Temple's bound for LiH₅⁷⁺ as a hexagon

Nuclei 1–6, of charges 1, 1, 1, 1, 1, 3, are fixed in order around a regular hexagon of side 1 about the origin of the xy plane, with 1 on the x axis. An electron in ℝ³, at distances r₁, …, r₆ from them, has H = −½Δ − 1/r₁ − … − 1/r₅ − 3/r₆ in atomic units. We enclose its ground energy E from a trial function's mean ⟨H⟩ and variance σ².

Bounds are rounded outwards (lower ones down, upper ones up), and gaps come from the printed numbers. Each basis's ⟨H⟩ and Eckart's numerator are rounded up, and ρ and Eckart's denominator down.

The point group C₂v makes the sites within {1,5} and {2,4} equivalent. The distances, which the sums use unrounded, are
site | to 1 | to 2 | to 3 | to 4 | to 5 | to 6 | others' charge/distance, summed | ⟨H⟩ in its 1s orbital
1 | 0 | 1 | 1.73 | 2 | 1.73 | 1 | 5.65 | −4.95
2 | 1 | 0 | 1 | 1.73 | 2 | 1.73 | 4.81 | −4.54
3 | 1.73 | 1 | 0 | 1 | 1.73 | 2 | 4.65 | −4.43
6 | 1 | 1.73 | 2 | 1.73 | 1 | 0 | 3.65 | −8.13

The ground state has no node, so the group leaves it unchanged, and all trial functions below are invariant too. If ρ is at most the next level of that symmetry, then ⟨(H−E)(H−ρ)⟩ ≥ 0, so E ≥ ⟨H⟩ − σ²/(ρ − ⟨H⟩) once ⟨H⟩ < ρ. Birman–Schwinger with N Sturmian shells on each of the 6 sites and a bounded tail certifies these floors under the first three such levels:
N | lowest | second | third | time
2 | −11.0 | −6.63 | −5.90 | 20 ms
4 | −8.82 | −5.71 | −4.26 | 20 ms
6 | −8.43 | −5.59 | −4.02 | 50 ms
8 | −8.33 | −5.56 | −3.96 | 0.1 s
12 | −8.27 | −5.54 | −3.93 | 1.3 s
13 | −8.260 | −5.536 | −3.923 | 3.2 s
So take ρ = −5.54.

As a first trial function u, add up
e^(−8rᵢ²) for i = 1,5;
3e^(−r₆²) + 10e^(−8r₆²).
With T = −½Δ and V = T − H, normalized u has ⟨T⟩ = 4.14, ⟨V⟩ = 11.99, ‖Tu‖² = 58.5, 2⟨Tu,Vu⟩ = 173.6 and ⟨V²⟩ = 204.6. So ⟨H⟩ is in [−7.86, −7.85] and σ² = ‖Hu‖² − ⟨H⟩² ≈ 58.5 − 173.6 + 204.6 − 61.6, from unrounded integrals, is at most 27.9, which gives E ≥ −7.86 − 27.9/2.31 ≥ −20.0.

Now give each site Gaussians with exponents 0.2×2.5ʲ, j = 0–31 for s, 1–10 for p, 1–6 for d and 2–4 for f, and keep their combinations of that symmetry; the interval integrals take 11 s. Temple uses the Ritz vector, and Lehmann's bound is Temple's maximized over the basis, which grows in j or in angular momentum, whichever gives the smaller σ². The split is the percentage of σ² within 0.04 of a site, from 0.04 to 0.4, and beyond 0.4 (uncertified).
basis | size | ⟨H⟩ | σ² ≤ | split | Temple | Lehmann | its gap/(−E)
s, j≤3 | 16 | −7.765 | 20.0 | 38/53/9 | −16.76 | −12.20 | 54%
s, j≤6 | 28 | −8.173 | 15.2 | 85/13/2 | −13.95 | −10.88 | 33%
s, j≤10 | 44 | −8.186 | 3.31 | 90/3/7 | −9.44 | −9.19 | 12%
s, j≤15 | 64 | −8.186 | 0.617 | 51/13/36 | −8.42 | −8.41 | 2.7%
sp, j≤15 | 124 | −8.231 | 0.325 | 94/1/5 | −8.36 | −8.34 | 1.3%
sp, j≤20 | 144 | −8.2311 | 0.0516 | 62/7/31 | −8.251 | −8.249 | 0.22%
sp, j≤25 | 164 | −8.23111 | 0.0235 | 16/15/69 | −8.2399 | −8.2377 | 0.080%
spd, j≤25 | 224 | −8.23243 | 0.00514 | 62/7/31 | −8.2344 | −8.2343 | 0.023%
spd, j≤31 | 248 | −8.232436 | 0.00219 | 10/16/74 | −8.23325 | −8.23312 | 0.0083%
spdf, j≤31 | 284 | −8.232503 | 0.000620 | 36/16/48 | −8.23274 | −8.23270 | 0.0024%
In the last row Temple's bound is 0.000620/2.69 ≈ 0.00023 under ⟨H⟩, and beats the Sturmian floor −8.260.

Raising the top exponent from 186265 to 1.8×10⁷ divides σ² by 6.3 and lifts Temple's bound by 0.11, while the unrounded ⟨H⟩ moves by 6×10⁻⁸. A missing cusp costs variance in proportion to (charge × ψ)² at the site. The best ψ has |ψ| = 0.29 at {1,5}, |ψ| = 0.055 at {2,4}, |ψ| = 0.030 at {3} and |ψ| = 2.9 at {6}, which, counting every site, predicts shares of <1%, <1%, <1% and 100%; within 0.04 of the sites, the row sp, j≤15 has <1%, <1%, <1% and 100%. In the row s, j≤6, Lehmann's vector cuts Temple's error, measured from −8.232503, 2.2-fold although only 55% of it is the wanted state; 35% is the last row's second Ritz state, at −5.53.

Leaving out some of the 284 functions moves the two unrounded bounds as follows:
left out | ⟨H⟩ rises by | Lehmann falls by
j>10 | 5.8×10⁻⁵ | 0.18
exponents up to 0.5 | 0.00016 | 0.00036
p | 0.0042 | 0.0082
d | 0.00097 | 0.0030
f | 6.8×10⁻⁵ | 0.00041
those on {1,5} | 0.0039 | 0.011
those on {2,4} | 0.00014 | 0.00018
those on {3} | 1.9×10⁻⁵ | 3.7×10⁻⁵
those on {6} | 0.68 | 0.32

With ρ = −6.63 from N = 2, Temple's last gap would be 0.00039 in place of 0.00023. Lehmann's method with two levels under ρ = −3.93 gives E ≥ −8.23263. Its floor for the second level of this symmetry, with the second Ritz value, puts that level in [−5.52841, −5.52797], which is [2.70409, 2.70466] above E. By Eckart's inequality, at most (⟨H⟩ − E)/(ρ − E) ≤ 0.00013/2.69 ≤ 4.9×10⁻⁵ of the last Ritz vector's squared norm lies outside the true state. Altogether −8.23263 ≤ E ≤ −8.232503.